Entropy of a three-state model with exclusions up to second neighbours on the square lattice

Each site of the infinite square lattice is in one of the states a, b, c. Nearest neighbours may not form the pair bc, and diagonal neighbours may not form the pair bb, in either order. All allowed configurations have weight 1. Bound κ = lim Z^(1/N), where Z sums these weights on a rectangle of N sites with free boundaries. The entropy per site is ln κ.

Bounds are rounded outwards (lower ones down, upper ones up), and the gaps between them come from the printed numbers.

Let λₙ and μₙ be the growth factors of Z per row on an open strip and on a cylinder, with rows of n sites. Building Z column by column instead uses a matrix S that is symmetric, because the weights are mirror symmetric. Rayleigh's principle for S, with half of a strip as trial vector, gives κ^(n−m) ≥ λₙ/λₘ for odd m < n, and tr Sⁿ gives κⁿ ≤ μₙ for even n (Calkin–Wilf).

Each growth factor is the top eigenvalue of a transfer matrix T. Rows equivalent under spatial symmetry form one class. Entry (i, j) sums the weights of all rows of class j that can follow one of class i. Rows that are forbidden, or that nothing can follow, are left out.

Strip of 1, on a, b, c: T = [1 1 1; 1 1 0; 1 0 1] has the characteristic factor x² − 2x − 1, so λ₁ = 1 + √2 ≈ 2.4142.
Strip of 2, on aa, ab, ac, bb, cc: T = [1 2 2 1 1; 1 1 1 0 0; 1 1 2 0 1; 1 0 0 0 0; 1 0 2 0 1] has the characteristic factor x⁵ − 5x⁴ + 8x² − 2x − 1, so λ₂ ≈ 4.6524. Closing it changes nothing, so μ₂ = λ₂.
Strip of 3, on aaa, aab, aac, aba, abb, aca, acc, bab, bac, bbb, cac, ccc: T = [1 2 2 1 2 1 2 1 2 1 1 1; 1 2 1 0 0 1 1 1 1 0 0 0; 1 1 2 1 1 1 2 0 1 0 1 1; 1 0 2 1 0 0 0 0 0 0 1 0; 1 0 1 0 0 0 0 0 0 0 0 0; 1 2 2 0 0 1 2 1 2 0 1 1; 1 1 2 0 0 1 2 0 1 0 1 1; 1 2 0 0 0 1 0 1 0 0 0 0; 1 1 1 0 0 1 1 0 1 0 0 0; 1 0 0 0 0 0 0 0 0 0 0 0; 1 0 2 1 0 1 2 0 0 0 1 1; 1 0 2 0 0 1 2 0 0 0 1 1] maps (58, 32, 48, 22, 11, 53, 45, 20, 27, 6, 41, 39) to (565, 315, 469, 217, 106, 515, 436, 195, 263, 58, 399, 377), so 106/11 ≤ λ₃ ≤ 217/22. Numerically, λ₃ ≈ 9.7403.
Cylinder of 3, on aaa, aab, aac, abb, acc, bbb, ccc: T = [1 3 3 3 3 1 1; 1 1 2 0 1 0 0; 1 2 3 1 3 0 1; 1 0 1 0 0 0 0; 1 1 3 0 3 0 1; 1 0 0 0 0 0 0; 1 0 3 0 3 0 1] maps (9, 4, 8, 2, 7, 1, 7) to (80, 36, 71, 17, 65, 9, 61), so 17/2 ≤ μ₃ ≤ 65/7. Numerically, μ₃ ≈ 8.9843.
Cylinder of 4, on aaaa, aaab, aaac, aabb, aacc, abab, abac, abbb, acac, accc, bbbb, cccc: T = [1 4 4 4 4 2 4 4 2 4 1 1; 1 2 3 0 2 1 1 0 1 1 0 0; 1 3 4 2 4 1 3 1 2 4 0 1; 1 0 2 0 1 0 0 0 0 0 0 0; 1 2 4 1 4 0 2 0 2 4 0 1; 1 2 2 0 0 1 0 0 1 0 0 0; 1 1 3 0 2 0 1 0 1 1 0 0; 1 0 1 0 0 0 0 0 0 0 0 0; 1 2 4 0 4 1 2 0 2 4 0 1; 1 1 4 0 4 0 1 0 2 4 0 1; 1 0 0 0 0 0 0 0 0 0 0 0; 1 0 4 0 4 0 0 0 2 4 0 1] maps (205, 94, 184, 40, 168, 53, 86, 21, 169, 156, 11, 147) to (3803, 1745, 3416, 741, 3122, 983, 1598, 389, 3135, 2902, 205, 2722), so 2722/147 ≤ μ₄ ≤ 205/11. Numerically, μ₄ ≈ 18.571.

Each eigenvalue lies between a Rayleigh quotient and the largest ratio (Tv)ᵢ/vᵢ of a positive vector (Collatz–Wielandt), and what follows uses those enclosures unrounded, or the exact values. The table takes the best m, and gives the least gap so far in ln κ over the entropy, Δ ≈ 0.729 per site.
n | m | κ ≥ | κ ≤ | gap/Δ | time
2 | 1 | 1.9270 | 2.1570 | 15% | <0.01 s
3 | 1 | 2.0086 | – | 9.8% | <0.01 s
4 | 3 | 2.0665 | 2.0760 | 0.63% | <0.01 s
5 | 3 | 2.0708 | – | 0.34% | <0.01 s
6 | 5 | 2.07363 | 2.07408 | 0.030% | 0.01 s
7 | 5 | 2.07385 | – | 0.015% | <0.01 s
8 | 7 | 2.073986 | 2.074008 | 0.0015% | 0.04 s
9 | 7 | 2.073997 | – | 0.00073% | 0.04 s
10 | 9 | 2.0740035 | 2.0740047 | 7.9×10⁻⁵% | 0.8 s
11 | 9 | 2.07400411 | – | 3.9×10⁻⁵% | 0.6 s
12 | 11 | 2.074004431 | 2.074004484 | 3.5×10⁻⁶% | 8 s

Parity matters here: λ₃/λ₂ = 2.094 exceeds κ.

Altogether 0.729481246 ≤ ln κ ≤ 0.729481272. With activities exp(∓0.0005) for state a, μ₁₂ gives κ ≤ 2.073433654 and κ ≤ 2.074575608. By convexity, with κ ≥ 2.074004431, its share ρ of the sites obeys 0.55048 ≤ ρ ≤ 0.55073.